Bounds on the charge dispersion of a superconducting island with Josephson energy −15 cos φ + 0.4 cos 2φ − 1.2 cos 3φ + 1.2 cos 6φ

A superconducting island has H = 4(n − g)² + V in units of its charging energy e²/2C, with V = −15 cos φ + 0.4 cos 2φ − 1.2 cos 3φ + 1.2 cos 6φ. The phase φ has period 2π, and n = −i d/dφ counts Cooper pairs, with no cut-off. The offset charge is g. V has local minima of −15.0 at φ ≈ ±0.307; a local maximum of −14.6 at φ = 0; a local maximum of 17.8 at φ = π. Bound the charge dispersion, Δ, which is the ground energy at g = ½ minus that at g = 0.

Bounds, including derived ones, are rounded outwards (lower ones down, upper ones up). The relative width of Δ's interval comes from the printed numbers.

Gauging g away makes ψ periodic at g = 0 and antiperiodic at g = ½. Let E₀ be the lowest periodic level, and E₊ and E₋ the lowest even and odd antiperiodic ones, so that Δ = min(E₊, E₋) − E₀. In z = cos φ, V = 38.4z⁶ − 57.6z⁴ − 4.8z³ + 22.4z² − 11.4z − 1.6. Each of these states has the sign of a known function G, so μₜ = ∫zᵗ Gψ dφ are moments of a positive measure (Handy and Bessis). Write (H − E)Gh = GR, with primes for d/dz. Then ∫GRψ = 0 for h = zᵗ is their recursion, and their Hankel minors are nonnegative.
For E₀, with G = 1 and μ₀ = 1:
  R = (4z² − 4)h″ + 4zh′ + (38.4z⁶ − 57.6z⁴ − 4.8z³ + 22.4z² − 11.4z − 1.6 − E)h
  38.4μₜ₊₆ − 57.6μₜ₊₄ − 4.8μₜ₊₃ + 22.4μₜ₊₂ − 11.4μₜ₊₁ + [0.8(5t² − 2) − E]μₜ − 4t(t − 1)μₜ₋₂ = 0
  μ₆ = (8 + 5E + 57μ₁ − 112μ₂ + 24μ₃ + 288μ₄)/192
  μ₇ = (−12μ₁ + 5Eμ₁ + 57μ₂ − 112μ₃ + 24μ₄ + 288μ₅)/192
  μ₈ = (104 + 15E + 171μ₁ − 480μ₂ + 10Eμ₂ + 186μ₃ + 640μ₄ + 48μ₅)/384
  μ₄μ₆ − μ₅² = (8μ₄ + 5Eμ₄ + 57μ₁μ₄ − 112μ₂μ₄ + 24μ₃μ₄ + 288μ₄² − 192μ₅²)/192 ≥ 0
For E₊, with G = cos(φ/2) and μ₀ = 1:
  R = (4z² − 4)h″ + (8z − 4)h′ + (38.4z⁶ − 57.6z⁴ − 4.8z³ + 22.4z² − 11.4z − 0.6 − E)h
  38.4μₜ₊₆ − 57.6μₜ₊₄ − 4.8μₜ₊₃ + 22.4μₜ₊₂ − 11.4μₜ₊₁ + [0.2(20t² + 20t − 3) − E]μₜ − 4tμₜ₋₁ − 4t(t − 1)μₜ₋₂ = 0
  μ₆ = (3 + 5E + 57μ₁ − 112μ₂ + 24μ₃ + 288μ₄)/192
  μ₇ = (20 − 37μ₁ + 5Eμ₁ + 57μ₂ − 112μ₃ + 24μ₄ + 288μ₅)/192
  μ₈ = (89 + 15E + 251μ₁ − 570μ₂ + 10Eμ₂ + 186μ₃ + 640μ₄ + 48μ₅)/384
  μ₄μ₆ − μ₅² = (3μ₄ + 5Eμ₄ + 57μ₁μ₄ − 112μ₂μ₄ + 24μ₃μ₄ + 288μ₄² − 192μ₅²)/192 ≥ 0
For E₋, with G = sin(φ/2) and μ₀ = 1:
  R = (4z² − 4)h″ + (8z + 4)h′ + (38.4z⁶ − 57.6z⁴ − 4.8z³ + 22.4z² − 11.4z − 0.6 − E)h
  38.4μₜ₊₆ − 57.6μₜ₊₄ − 4.8μₜ₊₃ + 22.4μₜ₊₂ − 11.4μₜ₊₁ + [0.2(20t² + 20t − 3) − E]μₜ + 4tμₜ₋₁ − 4t(t − 1)μₜ₋₂ = 0
  μ₆ = (3 + 5E + 57μ₁ − 112μ₂ + 24μ₃ + 288μ₄)/192
  μ₇ = (−20 − 37μ₁ + 5Eμ₁ + 57μ₂ − 112μ₃ + 24μ₄ + 288μ₅)/192
  μ₈ = (89 + 15E + 91μ₁ − 570μ₂ + 10Eμ₂ + 186μ₃ + 640μ₄ + 48μ₅)/384
  μ₄μ₆ − μ₅² = (3μ₄ + 5Eμ₄ + 57μ₁μ₄ − 112μ₂μ₄ + 24μ₃μ₄ + 288μ₄² − 192μ₅²)/192 ≥ 0

An h with R > 0 contradicts this, and so excludes E. For G = 1 and E = −8.3,
  h = −z⁴ − 100z³ − 200z² − 250z − 70
  h′ = −4z³ − 300z² − 400z − 250
  h″ = −12z² − 600z − 400
  R = −38.4z¹⁰ − 3840z⁹ − 7622.4z⁸ − 3835.2z⁷ + 9289.6z⁶ + 13131.4z⁵ + 1821.3z⁴ − 7254z³ − 3210z² + 523z + 1131
R is positive for −1 < z < 1. Here h changes sign at z ≈ −0.369. Kept only where h < 0, so that hR < 0, the test function is a trial state of energy below E, so E₀ < −8.3.
For G = cos(φ/2) and E = −11.5,
  h = z² + z + 1.4
  h′ = 2z + 1
  h″ = 2
  R = 38.4z⁸ + 38.4z⁷ − 3.84z⁶ − 62.4z⁵ − 63.04z⁴ + 4.28z³ + 54.86z² − 5.06z + 3.26
R is positive for −1 < z < 1, with minimum 0.86 at z ≈ 0.912. As h > 0 too, the local energy E + R/h exceeds E, and E₊ > −11.5 (Barta).
The table has the best bounds found as more moments are used, each with an exactly checked h. Diagonalization guides the search for E.

moments up to | E₀ | E₊ | E₋ | Δ | seconds
z⁶ | [−15.1, 18.0] | [−14.1, 19.0] | [−14.1, 18.9] | ≤ 34 | 0.1
z⁸ | [−11.4, −6.7] | [−11.1, −8.2] | [−3.0, 2.6] | ≤ 3.2 | 0.09
z¹⁰ | [−10.9, −8.7] | [−10.9, −8.8] | [−0.7, 1.5] | ≤ 2.1 | 0.1
z¹² | [−10.17, −9.44] | [−10.04, −9.63] | [−0.14, 1.1] | ≤ 0.54 | 0.1
z¹⁶ | [−9.8276, −9.8198] | [−9.8253, −9.8184] | [0.3151, 0.3227] | ≤ 0.0092 | 0.2
z²⁰ | [−9.823765, −9.823687] | [−9.821933, −9.821908] | [0.31890, 0.31904] | [0.001754, 0.001857] | 0.3
z²⁴ | [−9.8237269, −9.8237252] | [−9.82192153, −9.82192081] | [0.3189790, 0.3189813] | [0.00180367, 0.00180609] | 0.5

The last interval for Δ has a width of 0.0013 times its midpoint. At g = ½ the ground state is even about φ = 0 in this gauge, and the first excitation energy lies in [10.14089981, 10.14090283].

The same method gives Δ as the capacitance is scaled, with V and the unit of energy kept. The factor 3 was not tried, as diagonalization gives too small a Δ there.

factor | Δ
0.5 | [0.052472, 0.052504]
1 | [0.00180367, 0.00180609]
2 | [0.000015353, 0.000015383]